Sums of squares for a spin-½ chain with YY, X and Z terms

Each site n ∈ ℤ has a spin ½, with Pauli matrices Xₙ, Yₙ, Zₙ, and

H = Σₙ [−YₙYₙ₊₁ + Xₙ + 1.5 Zₙ].

Bound the ground-state energy per site, e, by writing H as a constant plus squares.

Bounds are rounded outwards (lower ones down, upper ones up), but values after ≈ are rounded to the nearest. Gaps come from the printed numbers, unless stated otherwise.

Term by term, e ≥ −3.5. Anticommuting terms do better: (−Y₁Y₂ + X₁ + 1.5Z₁)² = 4.25, so e ≥ −√4.25 ≥ −2.062.

A square A†A has a nonnegative mean, and a Pauli string's lies in [−1, 1]. Write ≃ for equality once summed over translates.
A = 3 + 2X₃ + 3Z₃ − Y₃Y₄ + iY₁X₃ has A†A = 24 + 12X₃ + 18Z₃ − 6Y₃Y₄ − 6Y₁Y₃ − 2Y₁Z₃Y₄ ≃ 24 + 12X₁ + 18Z₁ − 6Y₁Y₂ − 6Y₁Y₃ − 2Y₁Z₃Y₄.
B = 12 + 6X₄ + 9Z₄ − 4Y₃Y₄ − 3Y₄Y₅ − iY₁X₃ has B†B = 287 + 144X₄ + 216Z₄ − 96Y₃Y₄ − 72Y₄Y₅ + 24Y₃Y₅ + 8Y₁Z₃Y₄ ≃ 287 + 144X₁ + 216Z₁ − 168Y₁Y₂ + 24Y₁Y₃ + 8Y₁Z₃Y₄.
The summand of H is then ≃ (1/48) A†A + (1/192) B†B − 383/192, so e ≥ −383/192 ≈ −1.9948.

Matrix-product states of bond dimension χ give e ≤ −1.94428 (χ = 2) and −1.944351 (χ = 4 to 32). From its unrounded means, the best has ⟨A†A⟩ = 1.71 and ⟨B†B⟩ = 2.85. With their weights these contribute 0.0356 + 0.0148 = 0.0504, which up to rounding is its excess over −383/192. The best product state found has −1.812500, which puts the correlation energy at about 0.131851. Gaps to −1.944351 below are fractions of that.

A semidefinite program finds the best squares built from all strings, of limited length, in a window of sites, with leftover terms of H bounded by their size:

most factors | most sites spanned | window | strings | e ≥ | gap | time
1 | 1 | 4 | 13 | −1.963 | 14% | 0.02 s
1 | 1 | 12 | 37 | −1.9507 | 4.8% | 0.04 s
2 | 2 | 4 | 40 | −1.956 | 8.8% | 0.04 s
2 | 2 | 10 | 112 | −1.94465 | 0.23% | 0.6 s
2 | 3 | 6 | 100 | −1.9463 | 1.5% | 0.4 s
3 | 3 | 4 | 112 | −1.956 | 8.8% | 0.2 s
3 | 3 | 6 | 208 | −1.9463 | 1.5% | 3 s
2 | 3 | 10 | 184 | −1.944445 | 0.071% | 3 s

So −1.944445 ≤ e ≤ −1.944351. The lower bound comes from the row (2, 3, 10), by a separate certificate that is not printed. The row (2, 2, 10) falls from −1.94465 to −1.9462 when the squares may not use Yₙ anywhere, −1.94524 without Xₙ, −1.94477 without Zₙ, −1.94472 without YₙZₙ₊₁, −1.94472 without ZₙYₙ₊₁, −1.94469 without XₙYₙ₊₁ and −1.94469 without YₙXₙ₊₁. Dropping YₙYₙ₊₁ alone widens its unrounded gap by under 3%. Other strings, which it uses no more than these, were not tested.

uncertified mean | best row's optimum | trial state
YₙYₙ₊₁ | 0.290 | 0.289
Xₙ | −0.509 | −0.509
Zₙ | −0.763 | −0.764
YₙYₙ₊₂ | 0.124 | 0.122
YₙZₙ₊₂Yₙ₊₃ | −0.022 | −0.019